Thermal correlation of the spin-½ anisotropic XY ferromagnet in a field on the chain at T = 6

The infinite chain has a site at each integer. Bonds join sites that differ by 1. Each site has Pauli matrices X, Y, Z, and H is the sum of −2 XᵢXⱼ − YᵢYⱼ over bonds and −2 Zᵢ over sites. Bound ⟨X₁X₂⟩, where spin 1 is on the site at 0 and spin 2 is on the site at 1, in any equilibrium state at temperature T = 6 that has all of H's symmetries.

Bounds are rounded outwards (lower ones down, upper ones up), unless marked "about". Gaps come from the printed numbers.

In equilibrium no local operator a can lower the free energy, which gives the energy–entropy balance ⟨a†[H,a]⟩/T ≥ ⟨a†a⟩ ln(⟨a†a⟩/⟨aa†⟩). The right side is convex, and so at least its tangent (1 + t)⟨a†a⟩ − c⟨aa†⟩ whenever c ≥ eᵗ.

Let spins 3 and 4 be those at positions −1 and 2. Then [H, X₁] = 2iZ₁Y₂ + 2iZ₁Y₃ − 4iY₁ and [H, Z₁] = 4iY₁X₂ + 4iY₁X₃ − 2iX₁Y₂ − 2iX₁Y₃, and so on. Symmetry, with complex conjugation, reduces the averages needed below to m₁ = ⟨X₁X₂⟩, m₂ = ⟨Z₁⟩, m₃ = ⟨Y₁Y₂⟩, m₄ = ⟨Z₁Z₂⟩, m₅ = ⟨Z₁Y₂Y₃⟩, m₆ = ⟨Y₂Y₃⟩, m₇ = ⟨Y₁Y₂Z₃⟩, m₈ = ⟨Z₁X₂X₃⟩, m₉ = ⟨X₁X₂Z₃⟩ and m₁₀ = ⟨X₂X₃⟩. Each inequality is scaled to whole numbers.

For a lower bound:
a = Z₂ − X₁X₂ + Z₁ − Z₁Z₂ has ⟨a†a⟩ = 4 − 4m₂ − 2m₃ + 2m₄, ⟨aa†⟩ = 4 − 4m₂ − 2m₃ + 2m₄ and ⟨a†[H,a]⟩ = 28m₁ + 12m₂ + 4m₅ − 8m₆ − 8m₇ + 8m₈ − 16m₉, and with t = 0, c = 1 gives 7m₁ + 3m₂ + m₅ − 2m₆ − 2m₇ + 2m₈ − 4m₉ ≥ 0.
a = Z₂ − iX₁Y₂ + Z₁ has ⟨a†a⟩ = 3 − 2m₁ + 2m₃ + 2m₄, ⟨aa†⟩ = 3 + 2m₁ − 2m₃ + 2m₄ and ⟨a†[H,a]⟩ = −4 + 20m₁ + 8m₂ + 4m₃ − 4m₄ + 4m₆ − 8m₁₀, and with t = 1/4, c = 9/7 gives −47 + 706m₁ + 112m₂ − 370m₃ − 50m₄ + 56m₆ − 112m₁₀ ≥ 0.
a = −iY₂ + X₁Z₂ − iY₁Z₂ has ⟨a†a⟩ = 3 − 2m₁ + 2m₂, ⟨aa†⟩ = 3 + 2m₁ − 2m₂ and ⟨a†[H,a]⟩ = 20m₁ + 6m₂ + 4m₃ − 2m₅ + 4m₇ + 4m₈ + 8m₉ − 8m₁₀, and with t = 1/4, c = 9/7 gives 9 + 706m₁ − 342m₂ + 56m₃ − 28m₅ + 56m₇ + 56m₈ + 112m₉ − 112m₁₀ ≥ 0.
a = −iY₂ + X₁Z₂ − iY₁Z₂ − iZ₁Y₂ has ⟨a†a⟩ = 4 + 4m₂, ⟨aa†⟩ = 4 + 4m₁ and ⟨a†[H,a]⟩ = 32m₁ + 4m₂ + 12m₃ + 4m₄ + 4m₇ + 8m₈ + 16m₉ + 8m₁₀, and with t = 1/4, c = 9/7 gives 3 + 220m₁ − 91m₂ + 42m₃ + 14m₄ + 14m₇ + 28m₈ + 56m₉ + 28m₁₀ ≥ 0.
a = Z₂ − iX₁Y₂ + Y₁Y₂ − Z₁Z₂ has ⟨a†a⟩ = 4 − 4m₂, ⟨aa†⟩ = 4 + 4m₁ and ⟨a†[H,a]⟩ = −16 + 32m₁ + 20m₂ + 12m₃ − 4m₄ − 4m₇ − 8m₈ − 16m₉ + 8m₁₀, and with t = −1/4, c = 11/14 gives −53 + 178m₁ + 133m₂ + 42m₃ − 14m₄ − 14m₇ − 28m₈ − 56m₉ + 28m₁₀ ≥ 0.
Added with weights 28, 1, 1, 4, 4, these make −238 + 3200m₁ + 22m₂ + 22m₃ − 50m₄ + 112m₈ ≥ 0. As no m exceeds 1 in size, m₁ ≥ 1/100, about 0.010.

For an upper bound:
a = X₂ − iY₂ − iY₁Z₂ + iZ₁Y₂ has ⟨a†a⟩ = 4 − 2m₁ − 2m₃ − 2m₄, ⟨aa†⟩ = 4 − 2m₁ − 4m₂ + 2m₃ + 2m₄ and ⟨a†[H,a]⟩ = 4 + 24m₁ + 2m₂ + 8m₃ − 4m₄ − 2m₅ − 4m₆ + 4m₈ − 8m₉ − 16m₁₀, and with t = 1/2, c = 5/3 gives 4 + 11m₁ − 19m₂ + 23m₃ + 17m₄ − m₅ − 2m₆ + 2m₈ − 4m₉ − 8m₁₀ ≥ 0.
a = Z₂ + iX₁Y₂ − iY₁X₂ − Z₁ has ⟨a†a⟩ = 4 + 4m₁ + 4m₃ − 4m₄, ⟨aa†⟩ = 4 − 4m₁ − 4m₃ − 4m₄ and ⟨a†[H,a]⟩ = 24 + 40m₁ + 32m₃ − 24m₄ + 8m₆ + 16m₁₀, and with t = 3/2, c = 9/2 gives 9 − 16m₁ − 17m₃ − 9m₄ + m₆ + 2m₁₀ ≥ 0.
a = Z₂ + iX₁Y₂ + iY₁X₂ + Z₁ has ⟨a†a⟩ = 4 + 4m₁ − 4m₃ + 4m₄, ⟨aa†⟩ = 4 − 4m₁ + 4m₃ + 4m₄ and ⟨a†[H,a]⟩ = 8 + 24m₁ + 32m₂ + 8m₄ − 8m₆ + 16m₁₀, and with t = 3/2, c = 9/2 gives 7 − 18m₁ + 4m₂ + 21m₃ + 7m₄ − m₆ + 2m₁₀ ≥ 0.
a = −iY₂ − X₁Z₂ − iY₁ − Z₁X₂ has ⟨a†a⟩ = 4 + 4m₁ + 4m₃ − 4m₄, ⟨aa†⟩ = 4 − 4m₁ + 4m₃ + 4m₄ and ⟨a†[H,a]⟩ = 16 + 32m₁ + 24m₃ − 16m₄ + 8m₆ + 16m₁₀, and with t = 3/2, c = 9/2 gives 8 − 17m₁ + 9m₃ + 19m₄ + m₆ + 2m₁₀ ≥ 0.
Added with weights 1, 8, 5, 1, these make 119 − 224m₁ + m₂ + m₃ − m₄ − m₅ + 2m₆ + 2m₈ − 4m₉ + 20m₁₀ ≥ 0. As no m exceeds 1 in size, m₁ ≤ 151/224, about 0.674.

Imposing this for every a on k connected sites, at 12 equally spaced t up to ±1.375, with stationarity and positive density matrices on k + 1 sites, is a semidefinite program. Gaps are relative to a 14-site cluster's uncertified 0.29.
k | shapes of k sites | unknown averages | m₁ ≥ | m₁ ≤ | gap | time
1 | 1 | 4 | −0.165 | 1.000 | 402% | 0.3 s
2 | 1 | 12 | 0.114 | 0.532 | 144% | 0.1 s
3 | 1 | 37 | 0.221 | 0.391 | 59% | 0.8 s
4 | 1 | 123 | 0.260 | 0.335 | 26% | 43 s

At k = 3, the range is [−0.834, 0.834] without the balance inequalities, [0.217, 0.774] with only the negative t, [0.172, 0.391] with only the positive t, and [0.218, 0.402] with four t up to ±1.125. Leaving out stationarity gives [0.206, 0.399]. At other temperatures, with the t spaced to suit, it is [0.078, 0.087] at T = 24, [0.142, 0.185] at T = 12, [0.270, 0.673] at T = 3 and [0.281, 0.812] at T = 3/2.